Lehmann's bounds on four ¹Ag levels of H₅³⁺ (flat bow tie, R = 1.25 bohr)

Two electrons move in the continuum around fixed nuclei: the equilateral triangles H(1)–H(2)–H(3) and H(1)–H(4)–H(5), of side R, point in opposite directions from H(1), in one plane, with H(2) on the same side as H(4), where R = 1.25. In atomic units Ĥ = h₁ + h₂ + 1/r₁₂, with h = −∇²/2 − 1/r_H(1) − 1/r_H(2) − 1/r_H(3) − 1/r_H(4) − 1/r_H(5). Energies omit the nuclear repulsion, 6·1/1.25 + 2·1/2.165 + 2·1/2.5 ≈ 6.524. The point group is D2h, with H(1) at (0, 0, 0) and H(2) at (−1.08, 0.63, 0) and the others placed by symmetry. In the sector ¹Ag (totally symmetric), the levels are E₀ ≤ E₁ ≤ …, with each multiplet counted once. Enclose the lowest few together.

Energy bounds are rounded outwards (lower ones and ρ down, upper ones up), and certified gaps are rounded up. Heights above E₀ and their percentages come from the printed bounds.

The states of h below −0.674 are counted by the eigenvalues above 1 of its Birman–Schwinger kernel. Expanding that in 1425 Sturmians, with a bound on the rest, shows that eigenvalue number 28 is at most 0.977, so there are only 27: 7×ag + 5×b₃u + 4×b₂u + 4×b₁u + 2×b₁g + 2×b₂g + 2×b₃g + au. Gaussian orbitals |i⟩ approximate those, and b₁u + 3×ag + b₂u + b₁g + b₂g + b₃g + b₃u more allow for correlation. Bounds on their residuals prove h ≥ Σ eᵢ|i⟩⟨i| − 0.674(1 − P), where P projects on all 36. These are the main ones used below, with their radius about the centre of charge, their mean inverse distance from each kind of centre (which shows where they sit) and their e:

orbital | √⟨r²⟩ | ⟨1/r_H(1)⟩ | ⟨1/r_H(2)⟩ | e
1ag | 1.11 | 1.34 | 0.82 | −3.529
1b₃u | 1.53 | 0.79 | 0.85 | −2.697
1b₂u | 1.67 | 0.74 | 0.69 | −2.195
2ag | 2.1 | 0.87 | 0.61 | −1.748
3ag | 2.5 | 0.50 | 0.49 | −1.411
4ag | 2.7 | 0.45 | 0.41 | −1.187
5ag | 4.1 | 0.43 | 0.33 | −0.930

Without repulsion a configuration has its bare energy, the sum of its e. A state with an electron outside P is only known to lie above −3.529 − 0.674 = −4.203, a ceiling on every bound from these orbitals. Bazley's projection restores part of the repulsion: by Cauchy–Schwarz, 1/r₁₂ is at least the operator that is (Q r₁₂ Q)⁻¹ on a set Q of configurations and 0 elsewhere, so that replacement lowers every level.

Alone in Q, a configuration is lifted by 1/⟨r₁₂⟩, which is less than its true ⟨1/r₁₂⟩, while the others stay at their bare energies. The lowest few are:

sector | configuration | bare | ⟨r₁₂⟩ | bare + 1/⟨r₁₂⟩ | ⟨1/r₁₂⟩
¹Ag | (1ag)² | −3.529 − 3.529 = −7.058 | 1.437 | −6.36 | 0.908
¹Ag | (1b₃u)² | −2.697 − 2.697 = −5.394 | 1.956 | −4.88 | 0.714
¹Ag | 1ag 2ag | −3.529 − 1.748 = −5.277 | 2.111 | −4.80 | 0.724
¹Ag | 1ag 3ag | −3.529 − 1.411 = −4.940 | 2.509 | −4.54 | 0.507
¹Ag | 1ag 4ag | −3.529 − 1.187 = −4.716 | 2.736 | −4.35 | 0.443
¹Ag | 1ag 5ag | −3.529 − 0.930 = −4.459 | 3.981 | −4.21 | 0.362
¹Ag | (1b₂u)² | −2.195 − 2.195 = −4.390 | 2.156 | −3.93 | 0.615

That projection supplies a ρ ≤ Eₙ. Take the lowest n Ritz functions ψ of K correlated Gaussians, with upper bounds λ and residuals r = (Ĥ − λ)ψ. If their matrix of (Ĥ − x)(Ĥ − ρ) has k negative eigenvalues, then at least k levels lie between x and ρ, so Eₙ₋ₖ > x. That is Lehmann's bound. Even with half its kinetic energy, h is certified to stay above −4.4. So with T the electrons' kinetic energy and any s > 0, Ĥ + c ≥ (T + s)/2 for c = 8.8 + s/2. Dividing the product by Ĥ + c gives a weighted bound, in which (ρ + c)μ takes the place of ‖r‖² when x is near λ, for a certified μ ≥ 2⟨r|(T + s)⁻¹|r⟩. For comparison, "one by one" estimates the gap from applying that to single functions from the top down, each taking as its ρ the better of the result for the level above and Bazley's bound on it.

¹Ag has 10·11/2 (ag⊗ag) + 6·7/2 (b₃u⊗b₃u) + 5·6/2 (b₂u⊗b₂u) + 5·6/2 (b₁u⊗b₁u) + 3·4/2 (b₁g⊗b₁g) + 3·4/2 (b₂g⊗b₂g) + 3·4/2 (b₃g⊗b₃g) + 1·2/2 (au⊗au) = 125 configurations. With Q made from the lowest orbitals:

orbitals | size of Q | E₀ ≥ | E₁ ≥ | E₂ ≥ | E₃ ≥ | E₄ ≥
1 | 1 | −6.362 | −5.394 | −5.277 | −4.940 | −4.716
2 | 2 | −6.345 | −5.277 | −4.940 | −4.853 | −4.716
3 | 3 | −6.337 | −5.277 | −4.940 | −4.852 | −4.716
4 | 4 | −6.333 | −5.277 | −4.940 | −4.852 | −4.716
6 | 7 | −6.309 | −4.940 | −4.876 | −4.716 | −4.691
9 | 13 | −6.304 | −4.862 | −4.716 | −4.697 | −4.506
13 | 22 | −6.301 | −4.861 | −4.696 | −4.505 | −4.459
27 | 73 | −6.295 | −4.851 | −4.680 | −4.490 | −4.337
31 | 94 | −6.278 | −4.839 | −4.655 | −4.486 | −4.337
36 | 125 | −6.270 | −4.823 | −4.652 | −4.473 | −4.331

Take n = 4, ρ = −4.331, s = 2 and c = 9.8. In brackets is each Ritz value's gap to its weighted lower bound, with both rounded outwards:

K | λ₀ | λ₁ | λ₂ | λ₃ | seconds
4 | −6.105 (no bound) | −4.648 (no bound) | −4.500 (no bound) | −4.267 (no bound) | 0.4
8 | −6.200 (3.402) | −4.737 (1.781) | −4.554 (1.802) | −4.336 (1.500) | 1
16 | −6.225 (1.090) | −4.774 (1.525) | −4.599 (0.758) | −4.394 (0.825) | 1.7
32 | −6.232 (0.028) | −4.789 (0.459) | −4.617 (0.316) | −4.433 (0.376) | 4.0
64 | −6.2358 (0.0050) | −4.794 (0.028) | −4.622 (0.041) | −4.441 (0.173) | 14
128 | −6.23643 (0.00080) | −4.7952 (0.0047) | −4.6233 (0.0074) | −4.442 (0.035) | 59

At K = 128, the certified gaps compare with the estimates from the matrix's diagonal alone:

level | ‖r‖²/(ρ − λ) | unweighted gap | μ(ρ + c)/(ρ − λ) | weighted gap | one by one
E₀ | 0.140/1.90543 ≈ 0.073 | 0.079 | 0.000276·5.469/1.90543 ≈ 0.00079 | 0.00080 | 0.00096
E₁ | 0.136/0.4642 ≈ 0.29 | 1.3 | 0.000395·5.469/0.4642 ≈ 0.0047 | 0.0047 | 0.013
E₂ | 0.128/0.2923 ≈ 0.44 | 0.50 | 0.000392·5.469/0.2923 ≈ 0.0073 | 0.0074 | 0.014
E₃ | 0.173/0.111 ≈ 1.6 | 0.58 | 0.000689·5.469/0.111 ≈ 0.034 | 0.035 | 0.034

level | leading configurations (uncertified) | best enclosure | height above E₀
E₀ | (1ag)² 96% | [−6.23723, −6.23643] | —
E₁ | (1b₃u)² 71%, 1ag 2ag 19% | [−4.7999, −4.7952] | [1.43653, 1.44203] (±0.19%)
E₂ | 1ag 2ag 60%, 1ag 3ag 16% | [−4.6307, −4.6233] | [1.60573, 1.61393] (±0.25%)
E₃ | 1ag 3ag 71%, (1b₃u)² 11% | [−4.473, −4.442] (Bazley's) | [1.76343, 1.79523] (±0.89%)